From DQ towards DQG, one inequality at a time: triplet SbH at 2.9 Å, (6e, 5o)

The bond is stretched from 1.72 to 2.9 Å. H is the Coulomb Hamiltonian of 6 electrons in the 5 natural orbitals of a ³A₂ CASSCF/def2-SVP (core potential on Sb) solution, with 9 inner orbitals (4 a₁, 1 a₂, 2 b₁, 2 b₂) kept full. This finite model is defined by its integrals in double precision, and its lower bounds say nothing about the continuum.

Orbitals (C2v labels; main atomic weights):
1 (a₁): Sb 5sσ
2 (a₁): σ; H 1s 51%, Sb 5p 49%
3 (b₁), 4 (b₂): Sb 5pπ
5 (a₁): σ*; Sb 5p 51%, H 1s 48%

The determinant Φ with occupations |22110⟩ and unpaired spins up lies at −239.7018 hartree. E is H's lowest triplet eigenvalue, in millihartree (mEh) from there, and −E will be called the correlation energy. Starting from the DQ lower bound, how much does each short violated inequality of type G buy?

Energy bounds are rounded outwards (lower ones down, upper ones up). The gaps and percentages that follow come from the printed numbers, and are rounded up where marked ≤.

⟨H⟩ is linear in the one- and two-electron density matrices (the moments), so its minimum under conditions that every state obeys is a lower bound, here certified in interval arithmetic. The minimizing moments are called the optimum. With annihilators a, occupations n = a†a and their total N, ⟨B†B⟩ ≥ 0 for any linear combination B of monomials aa (D), a†a† (Q) or a†a (G). With S_z = S = 1, the sum rules are ⟨X(N↑ − 4)⟩ = ⟨X(N↓ − 2)⟩ = ⟨XS₊⟩ = 0 for X = 1 or a†a.

Full CI (12 ³A₂ functions) gives a state Ψ with the leading weights |22110⟩ 0.702, |20112⟩ 0.165, |21111⟩ 0.132, |02112⟩ 0.00036 and occupations 1.999, 1.538, 1.000, 1.000, 0.463. Ψ proves E ≤ −80.4424 and is numerically exact, so a lower bound's gap to that is its own slack. DQ gives E ≥ −82.002, a gap of 1.9% of the correlation energy, and DQG gives E ≥ −80.4425 (≤ 0.00013%, in 0.07 s). Each step below finds a few monomials that expose a violation in the last optimum, imposes the condition on all their combinations (a small block of its matrix), and minimizes again. Progress is given as a share of the way from DQ to DQG. Moments are uncertified, and those of the DQ optimum include the occupations 1.994, 1.532, 1.003, 1.003, 0.468.

Step 1. The optimum violates G on orbitals 1 [Sb 5sσ], 2 [σ], 3 [Sb 5pπ] and 5 [σ*]. Take B₁ = a†₅↑a₃↑, B₂ = a†₂↓a₃↓ and B₃ = a†₁↓a₃↓.
rounded mean of | Ψ | DQ
B₁†B₁ = n₃↑(1−n₅↑) = n₃↑ − n₃↑n₅↑ | 0.7353 | 0.7308
B₂†B₂ = (1−n₂↓)n₃↓ = n₃↓ − n₂↓n₃↓ | 0.0330 | 0.0385
B₃†B₃ = (1−n₁↓)n₃↓ = n₃↓ − n₁↓n₃↓ | 0.0001 | 0.0019
B₁†B₂ = a†₃↑a₅↑a†₂↓a₃↓ = a†₂↓a†₃↑a₅↑a₃↓ | 0.1521 | 0.1584
B₁†B₃ = a†₃↑a₅↑a†₁↓a₃↓ = a†₁↓a†₃↑a₅↑a₃↓ | 0.0064 | 0.0171
B₂†B₃ = −n₃↓a†₁↓a₂↓ | 0.0012 | −0.0049
For B = B₁ − 3B₂ − 4B₃, the last column gives ⟨B†B⟩ = 0.7308 + 9×0.0385 + 16×0.0019 − 6×0.1584 − 8×0.0171 − 24×0.0049 = −0.0971, against 0.0989 in Ψ. Then E ≥ −81.963, up by 0.039, and 2.5% of the way.

Step 2. The optimum violates G on orbitals 4 [Sb 5pπ] and 5 [σ*]. For B = a†₅↑a₄↓, B†B = n₄↓(1−n₅↑) = n₄↓ − n₄↓n₅↑ has the rounded mean 0.000 in Ψ, but −0.009 in that optimum. Then E ≥ −81.932, up by 0.031, and 4.5% of the way.

Step 3. The optimum violates G on orbitals 1 [Sb 5sσ], 4 [Sb 5pπ] and 5 [σ*]. Take B₁ = a†₁↑a₄↓ and B₂ = a†₅↑a₄↓.
rounded mean of | Ψ | after step 2
B₁†B₁ = (1−n₁↑)n₄↓ = n₄↓ − n₁↑n₄↓ | 0.000 | 0.001
B₂†B₂ = n₄↓(1−n₅↑) = n₄↓ − n₄↓n₅↑ | 0.000 | 0.000
B₁†B₂ = −n₄↓a†₅↑a₁↑ | 0.000 | 0.009
In the last column B₂ has a mean square of about zero, which by Cauchy–Schwarz leaves no room for such a cross term. For B = B₁ − B₂, ⟨B†B⟩ = 0.001 + 0.000 − 2×0.009 = −0.017, against 0.000 in Ψ. Then E ≥ −81.907, up by 0.025, and 6.1% of the way.

Step 4. The optimum violates G on orbitals 1 [Sb 5sσ], 2 [σ], 4 [Sb 5pπ] and 5 [σ*]. Take B₁ = a†₅↑a₄↑, B₂ = a†₂↓a₄↓ and B₃ = a†₁↓a₄↓.
rounded mean of | Ψ | after step 3
B₁†B₁ = n₄↑(1−n₅↑) = n₄↑ − n₄↑n₅↑ | 0.735 | 0.732
B₂†B₂ = (1−n₂↓)n₄↓ = n₄↓ − n₂↓n₄↓ | 0.033 | 0.039
B₃†B₃ = (1−n₁↓)n₄↓ = n₄↓ − n₁↓n₄↓ | 0.000 | 0.002
B₁†B₂ = a†₄↑a₅↑a†₂↓a₄↓ = a†₂↓a†₄↑a₅↑a₄↓ | 0.152 | 0.165
B₁†B₃ = a†₄↑a₅↑a†₁↓a₄↓ = a†₁↓a†₄↑a₅↑a₄↓ | 0.006 | 0.022
B₂†B₃ = −n₄↓a†₁↓a₂↓ | 0.001 | −0.006
For B = B₁ − 3B₂ − 3B₃, the last column gives ⟨B†B⟩ = 0.732 + 9×0.039 + 9×0.002 − 6×0.165 − 6×0.022 − 18×0.006 = −0.129, against 0.102 in Ψ. Then E ≥ −81.640, up by 0.267, and 23% of the way.

Step 5. The optimum violates G on orbitals 1 [Sb 5sσ] and 2 [σ]. Take B₁ = a†₂↑a₁↓ and B₂ = a†₁↑a₂↓.
rounded mean of | Ψ | after step 4
B₁†B₁ = n₁↓(1−n₂↑) = n₁↓ − n₁↓n₂↑ | 0.1981 | 0.1930
B₂†B₂ = (1−n₁↑)n₂↓ = n₂↓ − n₁↑n₂↓ | 0.0004 | 0.0003
B₁†B₂ = a†₁↓a₂↑a†₁↑a₂↓ = −a†₁↑a†₁↓a₂↓a₂↑ | −0.0077 | −0.0197
In the last column the cross term's size exceeds the Cauchy–Schwarz limit √(0.1930×0.0003) = 0.0076. For B = B₁ + 7B₂, ⟨B†B⟩ = 0.1930 + 49×0.0003 − 14×0.0197 = −0.0681, against 0.1099 in Ψ. Then E ≥ −81.488, up by 0.152, and 33% of the way.

Step 6. The optimum violates G on orbitals 1 [Sb 5sσ] and 5 [σ*]. Take B₁ = a†₅↑a₁↓ and B₂ = a†₁↑a₅↓.
rounded mean of | Ψ | after step 5
B₁†B₁ = n₁↓(1−n₅↑) = n₁↓ − n₁↓n₅↑ | 0.7353 | 0.7318
B₂†B₂ = (1−n₁↑)n₅↓ = n₅↓ − n₁↑n₅↓ | 0.0004 | −0.0001
B₁†B₂ = a†₁↓a₅↑a†₁↑a₅↓ = −a†₁↑a†₁↓a₅↓a₅↑ | 0.0158 | 0.0367
The last column's −0.0001 for B₂ is already impossible, and the cross term makes it worse. For B = B₁ − 13B₂, ⟨B†B⟩ = 0.7318 − 169×0.0001 − 26×0.0367 = −0.2393, against 0.3921 in Ψ. Then E ≥ −81.395, up by 0.093, and 39% of the way.

Step 7. The optimum violates G on orbitals 1 [Sb 5sσ], 2 [σ] and 4 [Sb 5pπ]. Take B₁ = a†₁↑a₄↓ and B₂ = a†₂↑a₄↓.
rounded mean of | Ψ | after step 6
B₁†B₁ = (1−n₁↑)n₄↓ = n₄↓ − n₁↑n₄↓ | 0.0000 | 0.0011
B₂†B₂ = (1−n₂↑)n₄↓ = n₄↓ − n₂↑n₄↓ | 0.0000 | −0.0002
B₁†B₂ = −n₄↓a†₂↑a₁↑ | 0.0000 | −0.0015
The last column's −0.0002 for B₂ is already impossible, and the cross term makes it worse. For B = B₁ + B₂, ⟨B†B⟩ = 0.0011 − 0.0002 − 2×0.0015 = −0.0021, against 0.0000 in Ψ. Then E ≥ −81.395, with no visible gain.

Step 8. The optimum violates G on orbitals 1 [Sb 5sσ], 2 [σ] and 3 [Sb 5pπ]. Take B₁ = a†₁↑a₃↓ and B₂ = a†₂↑a₃↓.
rounded mean of | Ψ | after step 7
B₁†B₁ = (1−n₁↑)n₃↓ = n₃↓ − n₁↑n₃↓ | 0.0000 | 0.0011
B₂†B₂ = (1−n₂↑)n₃↓ = n₃↓ − n₂↑n₃↓ | 0.0000 | 0.0008
B₁†B₂ = −n₃↓a†₂↑a₁↑ | 0.0000 | −0.0025
In the last column the cross term's size exceeds the Cauchy–Schwarz limit √(0.0011×0.0008) = 0.0009. For B = B₁ + B₂, ⟨B†B⟩ = 0.0011 + 0.0008 − 2×0.0025 = −0.0031, against 0.0000 in Ψ. Then E ≥ −81.379, up by 0.016, and 40% of the way.

Step 9. The optimum violates G on orbitals 2 [σ] and 5 [σ*]. Take B₁ = a†₅↑a₅↓ and B₂ = a†₂↑a₂↓.
rounded mean of | Ψ | after step 8
B₁†B₁ = (1−n₅↑)n₅↓ = n₅↓ − n₅↑n₅↓ | 0.0330 | 0.0348
B₂†B₂ = (1−n₂↑)n₂↓ = n₂↓ − n₂↑n₂↓ | 0.0332 | 0.0329
B₁†B₂ = a†₅↓a₅↑a†₂↑a₂↓ = a†₂↑a†₅↓a₅↑a₂↓ | 0.0330 | 0.0351
In the last column the cross term's size exceeds the Cauchy–Schwarz limit √(0.0348×0.0329) = 0.0338. For B = B₁ − B₂, ⟨B†B⟩ = 0.0348 + 0.0329 − 2×0.0351 = −0.0025, against 0.0002 in Ψ. Then E ≥ −81.344, up by 0.035, and 42% of the way.

Step 10. The optimum violates G on orbitals 1 [Sb 5sσ], 2 [σ], 3 [Sb 5pπ] and 5 [σ*]. Take B₁ = a†₂↑a₃↑, B₂ = a†₅↓a₃↓ and B₃ = a†₁↓a₃↓.
rounded mean of | Ψ | after step 9
B₁†B₁ = (1−n₂↑)n₃↑ = n₃↑ − n₂↑n₃↑ | 0.1982 | 0.1958
B₂†B₂ = n₃↓(1−n₅↓) = n₃↓ − n₃↓n₅↓ | 0.0330 | 0.0361
B₃†B₃ = (1−n₁↓)n₃↓ = n₃↓ − n₁↓n₃↓ | 0.0001 | 0.0015
B₁†B₂ = a†₃↑a₂↑a†₅↓a₃↓ = a†₃↑a†₅↓a₃↓a₂↑ | 0.0737 | 0.0751
B₁†B₃ = a†₃↑a₂↑a†₁↓a₃↓ = −a†₁↓a†₃↑a₃↓a₂↑ | 0.0034 | 0.0041
B₂†B₃ = −n₃↓a†₁↓a₅↓ | 0.0010 | 0.0074
For B = B₁ − 3B₂ + 5B₃, the last column gives ⟨B†B⟩ = 0.1958 + 9×0.0361 + 25×0.0015 − 6×0.0751 + 10×0.0041 − 30×0.0074 = −0.0734, against 0.0595 in Ψ. Then E ≥ −81.295, up by 0.049, and 45% of the way.

Some later steps, taken in the same way:
step | type | the block's lowest eigenvalue | E ≥ | of the way | gap over −E
15 | G | −0.00070 | −81.145 | 55% | 0.87%
20 | G | −0.00028 | −81.131 | 56% | 0.86%
30 | G | −0.00018 | −81.027 | 63% | 0.73%
40 | G | −0.00011 | −80.911 | 70% | 0.58%

At step 10, withdrawing the block of step 1, 2, 3, 4, 5, 6, 7, 8, 9 or 10 would cost 0.379, under 0.001, 0.005, 0.280, 0.095, 0.116, 0.041, 0.020, 0.039 or 0.049 mEh. After step 40, the whole matrix still has an eigenvalue of −0.0067 in G.